Bounds on the charge gap of a C₁₂H₁₀ hydrocarbon with one square and one hexagon in the extended Hubbard model

The molecule is C₁₂H₁₀, with the SMILES C=Cc1ccc(C2=CC=C2)cc1. Its 12 carbons, numbered in that order, have one π orbital each, and the 13 bonds are 1–2–…–10, 11–12, 3–12, 6–11 and 7–10. The Hamiltonian is H = −t Σ hᵢⱼ + U Σ nᵢ↑nᵢ↓ + V Σ (nᵢ − 1)(nⱼ − 1), where hᵢⱼ = Σσ (c†ᵢσ cⱼσ + h.c.) hops along a bond. Here t = 1, U = 8 and V = 1 on the bonds, so energies are in units of t.

E(N) is the lowest energy of this finite lattice model with N π electrons and any spin. We bound Δ = E(13) + E(11) − 2E(12), the model's ionization energy less its electron affinity.

Bounds are rounded outwards (lower ones down, upper ones up). Differences and percentages come from the printed numbers.

The Hückel levels are ±2.3344, ±2, ±1.4142, ±1, ±0.7420 and 0 (twice), so 12 free electrons leave an open shell, with two in the two orbitals at 0. The interaction alone is least for occupations such as 111111111110, 111111111111 and 211111111111, with 11, 12 and 13 electrons. The graph is bipartite, so particle–hole symmetry gives E(13) = E(11) + 8.

energy | N = 11 | N = 12 | N = 13 | second difference
free electrons | −14.9812 | −14.9812 | −14.9812 | 0.0000
least interaction energy | 0 | 0 | 8 | 8
best determinant found (upper bounds) | −4.661 | −3.581 | 3.339 | 5.840
Lanczos vector (upper bounds) | −6.272 | −4.656 | 1.728 | 4.768

The Lanczos vectors have spins 1/2, 0 and 1/2. To prove Δ > 0, lower bounds on E(11) and E(13) must add up to more than 2×(−4.656) = −9.312. For each N we minimize ⟨H⟩ over moments for which ⟨A†B⟩ is a positive semidefinite matrix and ⟨A†(Σnᵢ − N)⟩ = 0, averaging over the four permutations of the atoms that preserve H, and verify the dual solution in interval arithmetic. For N = 11 and 13 every multiplet has a member with total Sᶻ = ½, so that is fixed too. Rung 0 draws A and B from 1, cᵢσ, nᵢ, nᵢ↑nᵢ↓, cᵢ↑cᵢ↓ and the spins Sᵢ, and each later rung adds a family, all together with adjoints, spin-rotated images and i ↔ j.

rung | added | most moments | seconds | E(11) ≥ | E(12) ≥ | E(13) ≥ | Δ ≥ | Δ ≤
0 | – | 538 | 1.3 | −15.837 | −14.982 | −7.837 | −14.362 | 25.420
1 | nᵢ↓cᵢ↑ on the 12 atoms | 772 | 1.5 | −9.583 | −6.804 | −1.583 | −1.854 | 9.064
2 | c†ᵢσ cⱼσ′ and cᵢσ cⱼσ′ on the 13 bonds | 1946 | 19 | −8.400 | −5.984 | −0.400 | 0.512 | 7.424
3 | Sᶻᵢcⱼ↑ + S⁻ᵢcⱼ↓ on the 13 bonds | 2672 | 32 | −7.702 | −5.215 | 0.298 | 1.908 | 5.886
4 | nᵢcⱼ↑ on the 13 bonds | 3837 | 80 | −7.331 | −5.141 | 0.669 | 2.650 | 5.738

Rung 2 is the first to prove Δ > 0. By the last, 12 electrons are favoured over both 11 and 13 for every chemical potential between −4.656 + 7.331 = 2.675 and 0.669 + 4.656 = 5.325. Rung 4 shows that the determinants' 5.840 is too high. The last brackets on the three energies are 1.059, 0.485 and 1.059 wide, which makes that on Δ 3.088 wide, or 65% of the trial states' |Δ|.

Rung 3 gives these bounds when it is told less about the sector.

rung 3 with | E(11) ≥ | E(12) ≥ | E(13) ≥ | Δ ≥ | Δ ≤
no condition on Sᶻ | −7.753 | −5.215 | 0.247 | 1.806 | 5.886
only ⟨Σnᵢ⟩ = N | −7.753 | −5.215 | 0.247 | 1.806 | 5.886

These are some of the last rung's uncertified moments, with the symmetry-averaged trial states' in brackets.

moment | N = 11 | N = 12 | N = 13
⟨n₁⟩ | 0.968 (0.965) | 1.000 (1.000) | 1.032 (1.035)
⟨n₂⟩ | 0.945 (0.940) | 1.000 (1.000) | 1.056 (1.060)
⟨n₃⟩ | 0.883 (0.853) | 1.000 (1.000) | 1.117 (1.147)
⟨n₄⟩ | 0.914 (0.906) | 1.000 (1.000) | 1.086 (1.094)
⟨n₅⟩ | 0.913 (0.896) | 1.000 (1.000) | 1.087 (1.104)
⟨n₆⟩ | 0.875 (0.839) | 1.000 (1.000) | 1.125 (1.161)
⟨n₇⟩ | 0.883 (0.885) | 1.000 (1.000) | 1.117 (1.115)
Σ⟨nᵢ↑nᵢ↓⟩ | 0.464 (0.478) | 0.577 (0.552) | 1.464 (1.478)

For other values of V rung 2 gives:

V | E(11) | E(12) | E(13) | Δ ≥ | trial Δ | Δ ≤
0 | [−7.618, −5.812] | [−5.423, −4.181] | [0.382, 2.188] | 1.126 | 4.738 | 7.222
2 | [−9.361, −6.901] | [−6.700, −5.248] | [−1.361, 1.099] | −0.226 | 4.694 | 7.598
4 | [−14.326, −12.302] | [−11.381, −9.438] | [−6.326, −4.302] | −1.776 | 2.272 | 6.158
8 | [−57.507, −57.305] | [−57.567, −57.387] | [−49.507, −49.305] | 7.760 | 8.164 | 8.524